The bottom of a frustrated band on an infinite decorated chain of three sites per cell

The operator cᵢ† puts a particle on site i. H is the sum of h over all shifts of the site numbers by multiples of 3. Enclose the lowest one-particle energy E₀ for
  (a) h = (2c₁†c₃ − 2c₂†c₃ − c₂†c₄ − 2c₂†c₅ − c₃†c₅ + h.c.) − c₂†c₂
  (b) h = (2c₁†c₃ − 2c₂†c₃ + c₂†c₄ + c₂†c₅ − 2c₃†c₅ + h.c.) + 2c₂†c₂
  (c) h = (−2c₁†c₃ − 2c₂†c₃ − 2c₂†c₄ − 2c₂†c₅ + 2c₃†c₅ + h.c.) − c₁†c₁ + c₂†c₂
  (d) h = (−c₁†c₃ + c₂†c₃ + 2c₂†c₄ + c₂†c₅ − c₃†c₅ + h.c.) + 2c₁†c₁ − c₂†c₂

Bounds are rounded outwards (lower ones down, upper ones up). Percentages come from the rounded numbers as printed.

(a) For amplitudes that gain a phase z = exp(ik) per cell, H becomes
  [0, −z⁻¹, 2]
  [−z, −1 − 2z − 2z⁻¹, −2 − z⁻¹]
  [2, −2 − z, 0]
Making every hopping negative can only lower E₀, as replacing ψ by |ψ| shows. The least ratio Hψ/ψ of any positive ψ is then a lower bound (Barta). With all hoppings negative and z = 1, (3, 9, 5) goes to (−19, −63, −33), so E₀ ≥ −7.

With the true signs, and x = cos k in [−1, 1], the leading minors of H + 6.5 are
  6.5
  −26x + 34.75 ≥ 8.75, least at x = 1
  8x² − 171x + 167.375 ≥ 4.375, least at x = 1
The last is never negative and the others are positive, so by Sylvester's criterion E₀ ≥ −6.5. But det(H + 6.4) = 8x² − 165.44x + 157.184 is −0.256 at x = 1, so a level lies below −6.4.

Hence −6.5 ≤ E₀ ≤ −6.4, a gap of 1.6% of the upper bound's depth below the spectrum's mean (at −1/3). Numerically (uncertified) E₀ ≈ −6.4057, so the lower bound has 94% of the slack.

(b) Now H(z) is
  [0, z⁻¹, 2]
  [z, 2 + z + z⁻¹, −2 − 2z⁻¹]
  [2, −2 − 2z, 0]
With all hoppings negative and z = 1, (3, 5, 5) goes to (−15, −23, −26), so E₀ ≥ −26/5 = −5.2.

With the true signs, the leading minors of H + 3.8 are
  3.8
  7.6x + 21.04 ≥ 13.44, least at x = −1
  −16x² − 17.52x + 34.352 ≥ 0.832, least at x = 1
So E₀ ≥ −3.8. But det(H + 3.7) = −16x² − 18.22x + 29.933 is −4.287 at x = 1, so a level lies below −3.7.

Hence −3.8 ≤ E₀ ≤ −3.7, a gap of 2.3% of the upper bound's depth below the spectrum's mean (at 2/3). Numerically E₀ ≈ −3.7841, so the upper bound has 84% of the slack.

(c) Now H(z) is
  [−1, −2z⁻¹, −2]
  [−2z, 1 − 2z − 2z⁻¹, −2 + 2z⁻¹]
  [−2, −2 + 2z, 0]
With all hoppings negative and z = 1, (4, 7, 5) goes to (−28, −49, −36), so E₀ ≥ −36/5 = −7.2.

With the true signs, the leading minors of H + 4.8 are
  3.8
  −15.2x + 18.04 ≥ 2.84, least at x = 1
  32x² − 42.56x + 16.992 ≥ 2.8408, least at x = 0.665
So E₀ ≥ −4.8. But det(H + 4.7) = 32x² − 39.96x + 11.923 is −0.533 at x = 0.6, so a level lies below −4.7.

Hence −4.8 ≤ E₀ ≤ −4.7, a gap of 2.1% of the upper bound's depth below the spectrum's mean (at 0). Numerically E₀ ≈ −4.7165, so the lower bound has 84% of the slack.

(d) Now H(z) is
  [2, 2z⁻¹, −1]
  [2z, −1 + z + z⁻¹, 1 − z⁻¹]
  [−1, 1 − z, 0]
With all hoppings negative and z = 1, (3, 8, 4) goes to (−14, −38, −19), so E₀ ≥ −19/4 = −4.75.

With the true signs, the leading minors of H + 4.4 are
  6.4
  12.8x + 17.76 ≥ 4.96, least at x = −1
  8x² + 63.12x + 57.944 ≥ 2.824, least at x = −1
So E₀ ≥ −4.4. But det(H + 4.3) = 8x² + 60.78x + 52.297 is −0.483 at x = −1, so a level lies below −4.3.

Hence −4.4 ≤ E₀ ≤ −4.3, a gap of 2.2% of the upper bound's depth below the spectrum's mean (at 1/3). Numerically E₀ ≈ −4.3151, so the lower bound has 85% of the slack.